36 bosons on Haldane's sphere at 2l = 10 with V₀ and V₂ repulsion

N = 36 bosons share the 11 orbitals of one Landau level on a sphere, a finite shell with l = 5. That is the value 2l = (1/3) N − 2 of the Read–Rezayi ν = 3 state. With n_m the number of pairs of angular momentum 2l − m (m even), and Haldane's pseudopotentials V_m as coefficients,
H = n₀ + n₂.
Bound the ground-state energy E.

Bounds are rounded outwards (lower ones down, upper ones up), and the certificate's constant down. Gaps come from the printed numbers.

The 6 numbers n_m ≥ 0 sum to 630. Spread evenly over the pair states they give 362.73, the mean energy of all 4.1×10⁹ states. The occupations 13 0 0 0 0 0 0 17 0 6 0 of the L_z orbitals give E ≤ 255.92. An unrestricted condensate (50 ms) gives E ≤ 257.49. Gaps to the best upper bound are given as shares of the 106.81 gained below that mean.

Minimizing ⟨H⟩ over mean n_m, under conditions that every state obeys, bounds E from below. The rank-k density multipole has the square G_k = 36 + 2 Σ R_k(m) n_m ≥ 0, where the 6j symbol in R_k(m) = 11(−1)^m{5 5 10−m; 5 5 k} makes it a polynomial in x = (10 − m)(11 − m)/60 − 1: R₁ = x, R₂ = (60 x² + x − 20)/39.
With G₁ alone, the minimum 150.88 has n₀ ≈ 150.88 and n₄ ≈ 479.12, where R₁ ≈ 0.833, −0.300 and G₁ = 0. Dually, with rounded multipliers, every V_m ≥ 0.2646 + 0.8824 R₁, and Σ R_k n_m ≥ −18, so E ≥ 630·0.2646 − 18·0.8824 ≥ 150.81.
With G₁ and G₂ alone, the minimum 175.28 has n₀ ≈ 175.28, n₄ ≈ 415.21 and n₁₀ ≈ 39.51, where R₂ ≈ 0.577, −0.382, 1.000 and G₁ = G₂ = 0. Dually, again with rounded multipliers, every V_m ≥ 0.3047 + 0.6176 R₁ + 0.3128 R₂, so E ≥ 630·0.3047 − 18·0.9304 ≥ 175.21.
With G₁, …, G₅ alone, the minimum 217.82 has n₀ ≈ 217.82, n₄ ≈ 212.61, n₆ ≈ 188.06 and n₈ ≈ 11.51, where R₅ ≈ 0.058, −0.378, 0.256, 0.141 and G₁ = G₄ = G₅ = 0.
Each row gives the bound, and the multipole that its minimum violates most, both from unrounded n_m.
conditions | E ≥ | gap | worst multipole | time
G_k, k ≤ 1 | 150.88 | 98% | G₅ = −309 | <1 ms
G_k, k ≤ 2 | 175.28 | 75% | G₅ = −337 | <1 ms
G_k, k ≤ 3 | 175.28 | 75% | G₅ = −337 | <1 ms
G_k, k ≤ 4 | 175.28 | 75% | G₅ = −337 | <1 ms
G_k, k ≤ 5 | 217.82 | 36% | all ≥ 0 | <1 ms

A rounded certificate for the full linear program subtracts
0.305 G₁ + 0.183 G₄ + 0.353 G₅
from H, leaving the constant −30.27600 and pair energies ≥ 0.39300. So E ≥ 630·0.39300 − 30.27600 ≥ 217.31. The best trial state's excess of 38.61 over that sits, by unrounded values, in G₅ (30%), G₄ (29%), n₂ (23%) and G₁ (17%), with the other 1% in smaller terms. The unrounded certificate, which isn't printed, proves the stronger 217.82.

In all, 217.82 ≤ E ≤ 255.92, with the lower bound from the unrounded certificate.

The mean n_m at each optimum, and the structure factor from all the unrounded n_m (uncertified):
m | x | spread evenly | linear program | best trial
0 | 0.83 | 200.45 | 217.82 | 187.64
2 | 0.20 | 162.27 | 0 | 68.28
4 | −0.30 | 124.09 | 212.61 | 212.07
6 | −0.67 | 85.91 | 188.06 | 137.47
8 | −0.90 | 47.73 | 11.51 | 24.55
10 | −1.00 | 9.55 | 0 | 0
G_k/36 for k = 1, …, 10, linear program: 0, 5.53, 12.26, 0, 0, 1.44, 1.43, 6.44, 7.38, 3.18.
Best trial: 0.59, 2.96, 9.26, 1.72, 0.90, 2.02, 3.56, 5.85, 6.19, 3.16.

Adding ⟨H⟩ ≤ 255.92 and extremizing each quantity proves that every ground state has 150.63 ≤ ⟨n₀⟩ ≤ 255.92, ⟨n₂⟩ ≤ 105.29, 224.22 ≤ ⟨G₃⟩ ≤ 459.67 and G₁ ≤ 112.5. As L(L + 1) = 30 G₁, its angular momentum is L ≤ 57, out of a possible 180.